Partition function of an Ising spin glass on the complete graph of 8 sites

Spins σ = ±1 on sites a to h have H = −ΣJσσ′ over 28 bonds.
J = 1: ab, ag, ah, bg, cd, ce, df, dg, fg, fh, gh
J = −1: ad, ae, af, bc, bd, cg, ch, dh, ef
J = 3: ac, bf, bh, cf, de, eg, eh
J = −3: be
Bound ln Z at kT = 3.

Bounds are rounded outwards (lower ones down, upper ones up), and the gaps between them come from the printed numbers.

As a trial state, keep only the tree ac, bf, bh, cf, de, eg, gh. Correlations multiply along it, with t₁ = tanh(1/3) = 0.3215 and t₃ = tanh(1) = 0.7616, so the other bonds' J⟨σσ⟩ are: ab via cf, t₃³; ad via cfbhge, −t₁t₃⁶; ae via cfbhg, −t₁t₃⁵; af via c, −t₃²; ag via cfbh, t₁t₃⁴; ah via cfb, t₃⁴; bc via f, −t₃²; bd via hge, −t₁t₃³; be via hg, −3t₁t₃²; bg via h, t₁t₃; cd via fbhge, t₁t₃⁵; ce via fbhg, t₁t₃⁴; cg via fbh, −t₁t₃³; ch via fb, −t₃³; df via eghb, t₁t₃⁴; dg via e, t₃²; dh via eg, −t₁t₃²; ef via ghb, −t₁t₃³; eh via g, 3t₁t₃; fg via bh, t₁t₃²; fh via b, t₃². Gibbs–Bogoliubov adds (4t₁t₃ − 3t₁t₃² − 3t₁t₃³ + t₃⁴ + 3t₁t₃⁴ − t₁t₃⁶)/T to 8 ln 2 + 6 ln cosh(1) + ln cosh(1/3), so ln Z ≥ 8.399. Retuning the tree's correlations gives 8.483, with gh moving most, to 0.53.

If a random tree contains each bond with probability ρ, then H is the mean of tree models with couplings J/ρ, and convexity bounds ln Z from above. With the four trees
af, bf, ce, df, dg, eg, eh
ad, ag, bc, be, bg, dh, fg
ab, ac, ah, bd, de, fh, gh
ae, bh, cd, cf, cg, ch, ef
equally likely, ln Z ≤ 8 ln 2 + 5 ln cosh(4/3) + 2 ln cosh(4) ≤ 15.697. Weighting all spanning trees by Π|J| makes ρ = |J| times the effective resistance: it runs from about 0.15 on ef to about 0.47 on ac. The unrounded values give 15.487.

Any n sites can hold Σρ ≤ n − 1, and within that limit the best ρ evens out |J|/ρ. The densest part is the whole graph, with Σ|J| = 44 for seven tree bonds. So ln Z ≤ 8 ln 2 + 7 ln cosh(44/21) ≤ 15.465, whatever the signs.

Splitting Z by the relative signs of some spins merges them into one, which feels the sum of their fields. Each line bounds one branch's ln Z with its own best ρ, after any constant ΣJσσ′/T among the merged spins.
e = h: field 2d + 4g; 1 + 7 ln 2 + 6 ln cosh(3/2) ≤ 10.985
e = −h: field −2a − 6b + 2c + 4d − 2f + 2g; −1 + 7 ln 2 + 6 ln cosh(13/6) ≤ 12.772
e = h = c: field 3a − b + 3d + 3f + 3g; 1 + 6 ln 2 + 5 ln cosh(5/3) ≤ 10.2018
e = h = −c: field −3a + b + d − 3f + 5g; 1 + 6 ln 2 + 5 ln cosh(5/3) ≤ 10.2018
e = −h = c: field a − 7b + 5d + f + g; −1/3 + 6 ln 2 + ln cosh(7/3) + ln cosh(2) + ln cosh(5/3) + 2 ln cosh(3/2) ≤ 9.5196
e = −h = −c: field −5a − 5b + 3d − 5f + 3g; −5/3 + 6 ln 2 + 3 ln cosh(20/9) + 2 ln cosh(13/6) ≤ 10.0876
e = h = c = f: field 2a + 2b + 4d + 4g; 2 + 5 ln 2 + 4 ln cosh(3/2) ≤ 8.8875
e = h = c = −f: field 4a − 4b + 2d + 2g; 5 ln 2 + 4 ln cosh(3/2) ≤ 6.8875
e = h = −c = f: field −4a + 4b + 2d + 6g; 5 ln 2 + ln cosh(2) + 2 ln cosh(11/6) + ln cosh(5/3) ≤ 8.1302
e = h = −c = −f: field −2a − 2b + 4g; 2 + 5 ln 2 + ln cosh(4/3) + 2 ln cosh(7/6) + ln cosh(1) ≤ 7.7391
e = −h = c = f: field −4b + 6d + 2g; 5 ln 2 + ln cosh(2) + ln cosh(5/3) + ln cosh(4/3) + ln cosh(1) ≤ 6.9405
e = −h = c = −f: field 2a − 10b + 4d; −2/3 + 5 ln 2 + ln cosh(10/3) + ln cosh(5/3) + ln cosh(4/3) + ln cosh(1) ≤ 7.5903
e = −h = −c = f: field −6a − 2b + 4d + 4g; −10/3 + 5 ln 2 + ln cosh(2) + 2 ln cosh(11/6) + ln cosh(5/3) ≤ 4.7969
e = −h = −c = −f: field −4a − 8b + 2d + 2g; 5 ln 2 + ln cosh(8/3) + ln cosh(5/3) + 2 ln cosh(3/2) ≤ 8.1636
The table sums Z over these branches and those of further splits, giving each its own retuned tree for the lower bound. The spins are picked greedily for the upper bound, in an untimed search. Gaps are relative to ln Z − 8 ln 2, which by enumeration is 3.245.
spins merged | ln Z ≥ | ln Z ≤ | gap | time
eh | 8.640 | 12.927 | 132% | 0.1 s
ehc | 8.717 | 11.425 | 83% | 0.2 s
ehcf | 8.751 | 9.931 | 36% | 0.2 s
ehcfa | 8.780 | 9.265 | 15% | 0.3 s

Of 56 rings of 3 bonds, 30 are frustrated; of 210 rings of 4 bonds, 102 are frustrated. Enumeration gives the levels −20 (×2), −18 (×2), −16 (×6), −14 (×12), … and ln Z = 8.790. Bethe's choice ρ = 1 gives 10.107, which the bounds already show to be too high. At other temperatures, without branching, ln Z is bounded as follows.
T | tree ≥ | exact | reweighted ≤
12 | 5.75 | 5.84 | 6.47
6 | 6.34 | 6.58 | 8.84
3/2 | 14.40 | 14.51 | 30.03
3/4 | 27.43 | 27.44 | 59.36